A two-dimensional electron and a repulsive charge in a magnetic field: moment bounds

In effective atomic units H = ½(p + A)² + 1/r in the continuum plane, with A_φ = ½r and no spin. Enclose E, the lowest level that goes as e^(imφ) with m = −4.

Bounds are rounded outwards (lower ones down, upper ones up). Gaps and percentages come from the printed numbers.

The radial potential is 8/r² + 1/r − 2 + 0.125r². Without the charge, the lowest radial function is g = r⁴ exp(−0.25r²), at 0.5. Write E = 0.5 − b. Then b < 0, and g as a trial gives b ≥ −0.343 > −0.5.

The true radial function ψ is positive, so μⱼ = ∫rʲgψ dr are moments of a positive measure. Testing the equation against rʲg gives (b + ½j)μⱼ₊₁ = −μⱼ + ½j(j + 8)μⱼ₋₁. From μ₀ = 1,
  μ₁ = −1/b
  μ₂ = (−μ₁ + (9/2)μ₀)/(b + 0.5) = (2 + 9b)/[b(1 + 2b)]
  μ₃ = (−μ₂ + 10μ₁)/(b + 1) = (−12 − 29b)/[b(1 + 2b)(1 + b)]
  μ₄ = (−μ₃ + (33/2)μ₂)/(b + 1.5) = (90 + 421b + 297b²)/[b(1 + 2b)(1 + b)(3 + 2b)]
  μ₅ = (−μ₄ + 24μ₃)/(b + 2) = (−954 − 3085b − 1689b²)/[b(1 + 2b)(1 + b)(3 + 2b)(2 + b)]
  μ₆ = (−μ₅ + (65/2)μ₄)/(b + 2.5) = (13608 + 66750b + 69353b² + 19305b³)/[b(1 + 2b)(1 + b)(3 + 2b)(2 + b)(5 + 2b)]

So every Hankel determinant of the moments is positive. Each is cleared of positive factors here, and solved within the interval left so far.
  μ₀μ₂ − μ₁²: −1 + 9b² > 0, so b ≤ −0.33333.
  μ₁μ₃ − μ₂²: 8 + 13b − 59b² − 81b³ > 0, so b ≥ −0.33774.
  3×3, from μ₀ to μ₄: −30 − 13b + 754b² + 1110b³ − 3696b⁴ − 8246b⁵ − 3888b⁶ > 0, so b ≤ −0.33630.
  3×3, from μ₁ to μ₅: 1512 + 15306b + 47225b² − 25742b³ − 416268b⁴ − 788286b⁵ − 566246b⁶ − 139968b⁷ > 0, so b ≥ −0.33638.
  4×4, from μ₀ to μ₆: 40500 + 852876b + 4323813b² − 574732b³ − 60885284b⁴ − 156550728b⁵ + 5135280b⁶ + 681323032b⁷ + 1393012512b⁸ + 1373161200b⁹ + 743475228b¹⁰ + 211441248b¹¹ + 24634368b¹² > 0, so b ≤ −0.33634.

To illustrate, take b a little off the final result. At b = −0.339, μ₁ to μ₃ are 2.94985, 9.62825 and 30.0609, and the matrix from μ₁ has pivots 2.95 and −1.4. At b = −0.334, μ₁ to μ₄ are 2.99401, 9.07222, 31.3332 and 101.508, and the matrix from μ₀ has pivots 1.00, 0.108 and −140. So both are excluded.

Exact root isolation continues this, with abs(b) taken at the last upper bound:
last moment | degree in b | b ≥ | b ≤ | gap/abs(b) | seconds
μ₂ | 2 | −0.3430 | −0.3333 | 0.029 | <0.001
μ₃ | 3 | −0.3378 | −0.3333 | 0.013 | 0.001
μ₄ | 6 | −0.3378 | −0.3363 | 0.0045 | 0.003
μ₅ | 7 | −0.336371 | −0.336309 | 1.8e-4 | 0.003
μ₆ | 12 | −0.336371 | −0.336346 | 7.4e-5 | 0.006
μ₇ | 14 | −0.3363483 | −0.3363467 | 4.8e-6 | 0.009
μ₈ | 20 | −0.33634821 | −0.33634759 | 1.8e-6 | 0.01
μ₉ | 22 | −0.336347643 | −0.336347594 | 1.5e-7 | 0.02
So 0.836347594 ≤ E ≤ 0.836347643. First-order theory gives b ≈ −√0.5·Γ(9/2)/Γ(5) ≈ −0.34270, which overstates the repulsion by 1.9%.